A Coulomb centre in an anisotropic trap

(a) A particle in three dimensions has H = p₁² + p₂² + (9/4)p₃² − 4/r + x² + 4y² + z²/4, with ħ = 1 and momenta p₁, p₂, p₃ along x, y, z. Enclose its lowest energy E₀.
(b) As in (a), with H = p₁² + p₂² + (9/4)p₃² − 4/r + x² + 4y² + z².

Bounds are rounded outwards (lower ones down, upper ones up). Gaps and percentages come from the rounded numbers as printed.

(a) Split the coefficient of pᵢ² as sᵢ² + tᵢ². Expanding Σ‖(sᵢ∂ᵢ + κxᵢ/r)ψ‖² ≥ 0 gives Σsᵢ²pᵢ² ≥ (κ/r)Σsᵢ(1 − xᵢ²/r²) − κ², and the last sum is at least that of the two smallest sᵢ, so κ can be set to cancel the Coulomb term. The rest of each kinetic term goes to the trap, as t²p² + w²x² ≥ tw.

All of the kinetic energy: s = (1, 1, 3/2) needs κ = 4/(1 + 1) = 2, so E₀ ≥ −4.

One share for all axes: s = (12/13, 12/13, 18/13) leaves t = (5/13, 5/13, 15/26), and needs κ = 4/(12/13 + 12/13) = 13/6, so E₀ ≥ −169/36 + 5/13 + 10/13 + 15/52 = −761/234 > −3.26.

A share for each axis: s = (24/25, 12/13, 6/5) leaves t = (7/25, 5/13, 9/10), and needs κ = 4/(12/13 + 24/25) = 325/153, so E₀ ≥ −105625/23409 + 7/25 + 10/13 + 9/20 > −3.02.

A radial state sees the averages over the axes, (17/12)(−∇² + V) with V = 21r²/17 − 48/(17r); call the bracket's lowest level ε. Take ψ = (1 + 4r/3)φ with φ = e^(−8r/3), so that ψ′/φ = −32r/9 − 4/3. Averaging over the normalized φ², ⟨rⁿ⁺¹⟩/⟨rⁿ⟩ = 3(n + 3)/16, so ⟨1/r⟩ = 8/3, ⟨r⟩ = 9/16, ⟨r²⟩ = 27/64, ⟨r³⟩ = 405/1024 and ⟨r⁴⟩ = 3645/8192. Then
  norm = ⟨16r²/9 + 8r/3 + 1⟩ = 3/4 + 3/2 + 1 = 13/4
  kinetic = ⟨1024r²/81 + 256r/27 + 16/9⟩ = 16/3 + 16/3 + 16/9 = 112/9
  potential = ⟨112r⁴/51 + 56r³/17 + 21r²/17 − 256r/51 − 128/17 − 48/(17r)⟩ = 8505/8704 + 2835/2176 + 567/1088 − 48/17 − 128/17 − 128/17 = −131267/8704
and ε ≤ (112/9 − 131267/8704)/(13/4) < −0.81. Hence, from the unrounded value, E₀ ≤ (17/12)ε ≤ −206555/179712 < −1.14.

So −3.02 ≤ E₀ ≤ −1.14, a gap of 41% of the kinetic energy (4.63). Numerically (uncertified) E₀ ≈ −1.758. On the same scale the lower bounds −4.00, −3.26 and −3.02 miss it by 48%, 32% and 27%, and the upper by 13%.

(b) All of the kinetic energy: s = (1, 1, 3/2) needs κ = 4/(1 + 1) = 2, so E₀ ≥ −4.

One share for all axes: s = (12/13, 12/13, 18/13) leaves t = (5/13, 5/13, 15/26), and needs κ = 4/(12/13 + 12/13) = 13/6, so E₀ ≥ −169/36 + 5/13 + 10/13 + 15/26 = −1387/468 > −2.97.

A share for each axis: s = (12/13, 12/13, 9/10) leaves t = (5/13, 5/13, 6/5), and needs κ = 4/(9/10 + 12/13) = 520/237, so E₀ ≥ −270400/56169 + 5/13 + 10/13 + 6/5 > −2.47.

A radial state sees the averages over the axes, (17/12)(−∇² + V) with V = 24r²/17 − 48/(17r); call the bracket's lowest level ε. Take ψ = (1 + 3r)φ with φ = e^(−3r), so that ψ′/φ = −9r. Averaging over the normalized φ², ⟨rⁿ⁺¹⟩/⟨rⁿ⟩ = (n + 3)/6, so ⟨1/r⟩ = 3, ⟨r⟩ = 1/2, ⟨r²⟩ = 1/3, ⟨r³⟩ = 5/18 and ⟨r⁴⟩ = 5/18. Then
  norm = ⟨9r² + 6r + 1⟩ = 3 + 3 + 1 = 7
  kinetic = ⟨81r²⟩ = 27
  potential = ⟨216r⁴/17 + 144r³/17 + 24r²/17 − 432r/17 − 288/17 − 48/(17r)⟩ = 60/17 + 40/17 + 8/17 − 216/17 − 288/17 − 144/17 = −540/17
and ε ≤ (27 − 540/17)/7 = −81/119 < −0.68. Hence, from the unrounded value, E₀ ≤ (17/12)ε ≤ −27/28 < −0.96.

So −2.47 ≤ E₀ ≤ −0.96, a gap of 30% of the kinetic energy (4.99). Numerically (uncertified) E₀ ≈ −1.468. On the same scale the lower bounds −4.00, −2.97 and −2.47 miss it by 51%, 30% and 20%, and the upper by 10%.